Handy–Bessis bounds for the potential 4/r³ − 5/r + r² (two dimensions, ℓ = 1)

A particle in two dimensions has H = p² + V(r), with V = 4/r³ − 5/r + r² and ħ = 2m = 1. Its angular momentum is ℓ = 1. Bound the lowest level of this sector, E₀.

Bounds, including derived ones, are rounded outwards (lower ones down, upper ones up). Widths and widening factors come from the printed numbers.

The reduced radial function u obeys −u″ + Uu = Eu, with U = 4r⁻³ + 0.75r⁻² − 5r⁻¹ + r², and vanishes at the origin faster than any power. The lowest state has no node, so μₜ = ∫rᵗu dr are the moments of a positive measure. For a test function h, (H − E)h = R with
  R = −h″ + (r² − 5r⁻¹ + 0.75r⁻² + 4r⁻³ − E)h.
At E = E₀, ∫Ru dr = 0. Taking h = rᵗ for any integer t gives
  μₜ₊₂ − Eμₜ − 5μₜ₋₁ − 0.25(2t + 1)(2t − 3)μₜ₋₂ + 4μₜ₋₃ = 0
With μ₀ = 1, in terms of E, μ₁, μ₋₁, μ₂ and μ₋₂,
  μ₋₃ = (4E + 20μ₋₁ − 4μ₂ − 3μ₋₂)/16
  μ₋₄ = (20E − 64μ₁ + 100μ₋₁ + 64Eμ₋₁ − 20μ₂ + 305μ₋₂)/256
  μ₃ = 5 + Eμ₁ − 0.75μ₋₁ − 4μ₋₂
  μ₋₅ = (−1024 + 1700E − 1344μ₁ + 8500μ₋₁ + 1344Eμ₋₁ − 1700μ₂ + 5445μ₋₂ + 1024Eμ₋₂)/4096

Their Hankel matrix must be positive, also when weighted by r. Where that fails, some h has R > 0, which the integral above forbids at E₀. At E = 2,
  h = 1000r³ − 7000r² + 16400r − 14220 + 6100r⁻¹ − 1200r⁻² + 100r⁻³ + r⁻⁴
  h″ = 6000r − 14000 + 12200r⁻³ − 7200r⁻⁴ + 1200r⁻⁵ + 20r⁻⁶
  R = 1000r⁵ − 7000r⁴ + 14400r³ − 5220r² + 3050r − 42010 + 43300r⁻¹ + 26836r⁻² − 58705r⁻³ + 30198r⁻⁴ − 5930r⁻⁵ + 380.75r⁻⁶ + 4r⁻⁷
R is positive for r > 0, with minimum 12 at r ≈ 1.29. As h > 0 too, the local energy E + R/h exceeds E, and E₀ > 2 (Barta).
The table has the best bounds found as more moments are used, each with an exactly checked h. Diagonalization guides the search for E. The interval's width is relative to the first excitation energy in this sector, E₁ − E₀ ≈ 4.65.

moments | matrix size | E₀ | width | seconds
r⁻⁴ to r² | 4 | ≥ 0.08 | — | 0.03
r⁻⁵ to r³ | 5 | ≥ 0.5 | — | 0.03
r⁻⁶ to r⁴ | 6 | ≥ 0.8 | — | 0.04
r⁻⁷ to r⁵ | 7 | [2.1, 86.4] | 18 | 0.1
r⁻⁸ to r⁶ | 8 | [2.2, 3.9] | 0.37 | 0.07
r⁻⁹ to r⁷ | 9 | [2.39, 3.33] | 0.20 | 0.08
r⁻¹¹ to r⁹ | 11 | [2.73, 2.890] | 0.034 | 0.1
r⁻¹³ to r¹¹ | 13 | [2.832, 2.877] | 0.0097 | 0.2
r⁻¹⁵ to r¹³ | 15 | [2.8399, 2.8449] | 0.0011 | 0.3
r⁻¹⁷ to r¹⁵ | 17 | [2.8420, 2.84290] | 1.9×10⁻⁴ | 0.4
r⁻²¹ to r¹⁹ | 21 | [2.842714, 2.842733] | 4.1×10⁻⁶ | 0.8

With moments from r⁻¹¹ to r⁹: leaving out the matrix weighted by r widens the interval to [1.7, 3.7], by a factor of 13.

Let E* be the lowest level for ℓ = 2. With test functions h,
  R = −h″ + (r² − 5r⁻¹ + 3.75r⁻² + 4r⁻³ − E)h
  μₜ₊₂ − Eμₜ − 5μₜ₋₁ − 0.25(2t + 3)(2t − 5)μₜ₋₂ + 4μₜ₋₃ = 0
  μ₋₃ = (4E + 20μ₋₁ − 4μ₂ − 15μ₋₂)/16
  μ₋₄ = (−28E − 64μ₁ − 140μ₋₁ + 64Eμ₋₁ + 28μ₂ + 425μ₋₂)/256
  μ₃ = 5 + Eμ₁ − 3.75μ₋₁ − 4μ₋₂
At E = 3.3,
  h = 1000r³ − 7300r² + 17400r − 14270 + 5600r⁻¹ − 1000r⁻² + 100r⁻³ + r⁻⁴
  h″ = 6000r − 14600 + 11200r⁻³ − 6000r⁻⁴ + 1200r⁻⁵ + 20r⁻⁶
  R = 1000r⁵ − 7300r⁴ + 14100r³ + 4820r² − 17570r − 49684 + 89020r⁻¹ − 8611.5r⁻² − 42610r⁻³ + 24146.7r⁻⁴ − 4830r⁻⁵ + 383.75r⁻⁶ + 4r⁻⁷
R is positive for r > 0, with minimum 54 at r ≈ 1.57. Also h > 0, so E* > 3.3.
Moments from r⁻²¹ to r¹⁹ put E* in [4.245695, 4.245744], and E* − E₀ in [1.402962, 1.403030].